Anharmonic zero-point energy of PBr₂

In dimensionless normal coordinates q ∈ ℝ³, without rotational and Coriolis terms, model PBr₂ by H = Σωᵢ(pᵢ² + qᵢ²)/2 + V₃ + V₄ + 0.004Σqᵢ⁶, with pᵢ = −i∂ᵢ. In cm⁻¹, ω₁ = 394 (P–Br stretch), ω₂ = 392 (P–Br stretch) and ω₃ = 124 (bend), and

V₃ = −8.3q₁³ − 8.8q₁²q₃ − 41q₁q₂² − 2.1q₃³,
V₄ = 0.12q₁⁴ + 3.5q₁²q₂² − 0.21q₁²q₃² + 0.59q₂⁴ − 0.82q₂²q₃² + 0.13q₃⁴.

These are the leading terms, rounded, of a fit to B3LYP/def2-TZVPP gradients, and the sextic wall is added by hand. Bound the lowest eigenvalue E. All claims are about this model, not about experiment.

Bounds, including any figure marked "at least", are rounded outwards (lower ones down, upper ones up), and the threshold for t is rounded up. Widths and percentages come from the printed numbers.

The wall is needed. Without it, the potential along q = t(0, 1, 1) is 258t² − 2.1t³ − 0.1t⁴, negative beyond t = 41.4, so a wave packet moved out there has arbitrarily low energy.

The harmonic ground state has energy 455, plus ¾(0.12 + 0.59 + 0.13) + ¼(3.5 − 0.21 − 0.82) = 1.2475 from V₄ and 0.0225 from the wall. So E ≤ 456.27. At second order, V₃'s mean slopes lower this by 32.95²/788 + 7.55²/248 = 1.608, and its three-quantum states by 0.431 (0.357 from q₁q₂²). The result, 454.231, is no bound.

For polynomials Wᵢ(q), ‖(∂ᵢ + Wᵢ)ψ‖² ≥ 0 says that pᵢ² ≥ ∂ᵢWᵢ − Wᵢ². So E ≥ L if the potential plus Σωᵢ(∂ᵢWᵢ − Wᵢ²)/2 − L is a sum of squares. A semidefinite program finds W and Gram matrices of sizes 13 and 7, which are then made exact and checked. The slack is the distance from L to the best upper bound, 454.244, relative to the 2.03 by which the harmonic state lies above that.

terms in Wᵢ | coefficients | L | slack | time
linear | 7 | 356.1 | 4830% | 100 ms
linear, and qᵢ², qᵢ³ | 12 | 417.3 | 1820% | 100 ms
any quadratic (without qᵢ³) | 17 | 452.4 | 91% | 90 ms
cubic in qᵢ and one other mode | 30 | 454.05 | 9.6% | 80 ms
any cubic | 33 | 454.05 | 9.6% | 100 ms

Ritz's method gives E ≤ 454.668 with up to 2 quanta (10 states), 454.245 with up to 4 quanta (35 states) and 454.244 with up to 6 quanta (84 states). Up to 14 quanta change none of these digits.

The last certificate's largest terms are

W₁ ≈ 0.999q₁ − 0.058 − 0.03q₂² − 0.021q₁² − 0.015q₁q₃
W₂ ≈ 1.001q₂ − 0.074q₁q₂ + 0.005q₂q₃ + 0.001q₁²q₂ − 0.001q₂q₃²
W₃ ≈ 0.999q₃ − 0.034 − 0.022q₁² − 0.017q₃² − 0.015q₂²

To first order, −41q₁q₂² calls for 2·(−41)/1178 = −0.070 as the coefficient of q₁q₂ in W₂; the optimum has −0.074. The dual program is a relaxation: it minimizes the energy over moments of q that obey just these inequalities. The next table gives the fall in L when one Wᵢ alone is kept linear, and uncertified moments for linear W / cubic W / the best Ritz state.

mode | loss | ⟨q⟩ | ⟨q²⟩ | ⟨q⁴⟩
1 (394) | 25 | 0.035 / 0.084 / 0.084 | 0.641 / 0.510 / 0.509 | 22.85 / 0.68 / 0.78
2 (392) | 12 | 0 | 0.645 / 0.503 / 0.503 | 25.78 / 0.61 / 0.76
3 (124) | 2.7 | 0.063 / 0.062 / 0.062 | 0.726 / 0.506 / 0.506 | 28.39 / 0.77 / 0.77

Of the first row's slack, the second row (one-mode terms) removes 62%, and the fourth (those and pairs of modes) 99.80%. For this model of PBr₂, 454.05 ≤ E ≤ 454.244, a width of 0.043% of E. The harmonic value 455 is too high by at least 0.75, and the second-order one is not excluded. With the wall raised from 0.004, the same methods give [454.17, 454.30] (width 0.13) at 0.012 and [454.32, 454.46] (width 0.14) at 0.04.

Gaps and ratios use the printed bounds unless stated. Intermediate decimals and uncertified values are each rounded from full precision, but the second-order result uses the printed terms. The final lower bound is the row 'any cubic', and needs its whole certificate, not just the terms printed.